Weighted clusters for the spin-1 bilinear-biquadratic model on a modulated checkerboard lattice, J = (1, 0.8, 0.5), b = −1

Spins 1 sit on an infinite checkerboard lattice with a periodic pattern of couplings. Its 2D cell has two sites (A1, A2), and A2(−1,−1) is A2 shifted by (−1,−1) cells. Each cell's six bonds form three symmetry classes:
class 1, J₁ = 1: A1–A2, A1–A2(−1,−1) (making chains)
class 2, J₂ = 0.8: A1–A1(0,1), A2–A2(1,0) (making chains)
class 3, J₃ = 0.5: A1–A2(−1,0), A1–A2(0,−1) (making chains)
H = Σ J [Sᵢ·Sⱼ + b (Sᵢ·Sⱼ)²] counts each bond once, with b = −1 and ħ = 1. Bound the ground-state energy per site, e.

Bounds are rounded outwards (lower ones down, upper ones up). Gaps and percentages come from the printed numbers.

Let c₁, c₂, c₃ be the means of ⟨S·S⟩ over each class and q₁, q₂, q₃ those of ⟨(S·S)²⟩ over each class. Then e = c₁ + 0.8 c₂ + 0.5 c₃ − q₁ − 0.8 q₂ − 0.5 q₃. One bond has S·S = −2, −1, 1 at total spin 0, 1, 2, with levels −6, −2, 0 in class 1; −4.8, −1.6, 0 in class 2; −3, −1, 0 in class 3. Term by term, e ≥ −6 − 4.8 − 3 = −13.8000.

Any state bounds e from above. These repeat a unit along the given cell vectors, perhaps with commuting or disjoint gates on top, so that interval arithmetic can evaluate them on the infinite lattice.
optimized unit | repeated by | e ≤
four unentangled spins | (1,1) (1,−1) | −5.4 + 10⁻⁶
two 8-site clusters | (2,−2) (1,3) | −5.9902
one 8-site cluster joined by two 3-site gates | (2,0) (0,2) | −6.1712

For Anderson's cluster bound, spread one cell's total couplings, 2 for c₁, 1.6 for c₂, 1 for c₃, −2 for q₁, −1.6 for q₂ and −1 for q₃, over the matching terms in a cluster, to make an operator W. Averaged over its symmetry copies, ⟨W⟩ = 2e in the ground state, so e ≥ λ/2 for its lowest eigenvalue λ. The weights can be tuned, and other terms added with weights that cancel over equivalent places, since neither changes that average. These are six of 45 clusters tried with tuned weights, each the best trade-off of bound and simplicity in its size range, except V, picked as a weaker contrast:
I, a triangle with one of its ten neighbours: A1, A2, A2(−1,0), A1(1,1)
II, A1 with four of its six neighbours: A1, A2, A2(−1,−1), A1(0,1), A1(0,−1)
III, a triangle with four of its ten neighbours: A1, A2, A2(−1,0), A1(0,1), A2(−1,−1), A1(−1,0), A1(0,−1)
IV, a class-3 bond with six of its eight neighbours: A1, A2(−1,0), A2, A1(0,1), A1(−1,0), A2(−1,−1), A1(0,−1), A2(−2,0)
V, a tetrahedron with four of its twelve neighbours: A1, A2, A1(0,1), A2(−1,0), A1(−1,0), A2(0,1), A1(1,1), A2(−1,−1)
VI, a class-3 bond with its eight neighbours: A1, A2(−1,0), A1(−1,0), A2(−1,−1), A2(0,−1), A1(−1,1), A1(0,−1), A2(−2,0), A2, A1(0,1)

The table has certified lower bounds on e, with the number of free weights in brackets. The gap is from a row's best bound to the best trial state's energy, relative to 3.1045, that state's depth below the infinite-temperature energy −46/15.
cluster | sites | bonds by class | equal weights | tuned weights | added pair terms | added four-site terms | gap | seconds
I | 4 | 2+1+1 | −8.2450 | −7.6764 (2) | none free | none free | 48% | <0.1
II | 5 | 2+2+2 | −7.1991 | none free | none free | none free | 33% | <0.1
III | 7 | 4+3+4 | −7.2070 | −6.6365 (16) | −6.6102 (24) | −6.6084 (48) | 14% | 3
IV | 8 | 4+4+5 | −6.9443 | −6.5661 (10) | −6.5654 (12) | −6.5650 (18) | 13% | 2
V | 8 | 6+2+4 | −8.2628 | −7.2350 (4) | none free | none free | 34% | 0.7
VI | 10 | 6+6+7 | −7.1788 | −6.5380 (16) | −6.5049 (28) | not run | 11% | 37
On VI, tuned weights close 64% of the gap from −7.1788 and added pair terms 3.3%. The 7 sites of III beat the 8 of V by 0.6266.

Number the sites of IV from 1 to 8. Each row's terms share its weight evenly.
for | terms | equal weight | mean in a ground state of that W | tuned weight
c₁ | 1–3, 2–4 | 1 | −1.191 | 1.455
c₁ | 1–6, 2–5 | 1 | −0.479 | 0.545
c₂ | 1–4, 2–3 | 0.8 | −0.592 | 1.386
c₂ | 1–7, 2–8 | 0.8 | −0.208 | 0.214
c₃ | 1–2 | 0.2 | 0.221 | −0.599
c₃ | 3–4 | 0.2 | 0.100 | 0.932
c₃ | 5–6 | 0.2 | −0.785 | −0.081
c₃ | 5–8, 6–7 | 0.4 | −1.119 | 0.748
q₁ | 1–3, 2–4 | −1 | 3.033 | −0.717
q₁ | 1–6, 2–5 | −1 | 2.188 | −1.283
q₂ | 1–4, 2–3 | −0.8 | 2.301 | −0.409
q₂ | 1–7, 2–8 | −0.8 | 2.016 | −1.191
q₃ | 1–2 | −0.2 | 1.560 | −1.622
q₃ | 3–4 | −0.2 | 1.852 | 0.338
q₃ | 5–6 | −0.2 | 2.389 | −0.124
q₃ | 5–8, 6–7 | −0.4 | 3.009 | 0.408
Equal weights let q₁ be 2.188 on 1–6 but 3.033 on the equivalent 1–3. Tuning gives these two terms the weights −0.64 and −0.36, and both means become 2.596 in a mixture of the tuned W's lowest states. For total Sᶻ = 0, 1, 2, 3, 4, W's lowest levels are −13.1335, −13.1335, −13.1335, −13.1319, −13.1319, and no other sector goes below the least of them. With these rounded weights, interval Cholesky factorization proves W ≥ −13.1335, so e ≥ −6.5668. The table's −6.5661 comes from a separate certificate, with the weights tuned to seven decimals.

The best lower bound is the table's entry for VI with added pair terms, whose certificate isn't printed. So −6.5049 ≤ e ≤ −6.1712, which is 0.7712 to 1.1049 below the unentangled state's −5.4. Diagonalizing 12 sites with periods (2,2) (1,−2) gives an uncertified −6.4324.
uncertified mean | optimum of cluster VI | best trial state | difference × coefficient in e
c₁ | −1.1419 | −1.1588 | −0.0169
c₂ | −0.7898 | −0.8886 | −0.0790
c₃ | 0.5101 | 0.7268 | 0.1084
q₁ | 2.5997 | 2.4471 | 0.1526
q₂ | 2.1632 | 2.0781 | 0.0681
q₃ | 1.3117 | 1.1108 | 0.1005
The last column adds up to 0.3337, which is cluster VI's gap.

Retuning cluster IV, without added terms, at other values of b gives these bounds, beside some of its uncertified means:
b | e ≥ | q₁ | q₂ | q₃
−1.75 | −10.4875 | 2.56 | 2.14 | 2.10
−1.5 | −9.1606 | 2.58 | 2.15 | 1.96
−1.25 | −7.8520 | 2.59 | 2.16 | 1.75
−0.75 | −5.3092 | 2.58 | 2.18 | 1.29
−0.5 | −4.0841 | 2.53 | 2.17 | 1.14
0 | −1.7418 | 2.34 | 2.07 | 1.02
Used as a trial state at another b, the original ground state has energy e + (q₁ + 0.8 q₂ + 0.5 q₃)(b + 1), which can't be below that row's bound. Since e ≤ −6.1712, b = 0 gives q₁ + 0.8 q₂ + 0.5 q₃ ≥ (−1.7418 + 6.1712)/1 ≥ 4.429 and b = −1.75 gives q₁ + 0.8 q₂ + 0.5 q₃ ≤ (−10.4875 + 6.1712)/(−0.75) ≤ 5.756.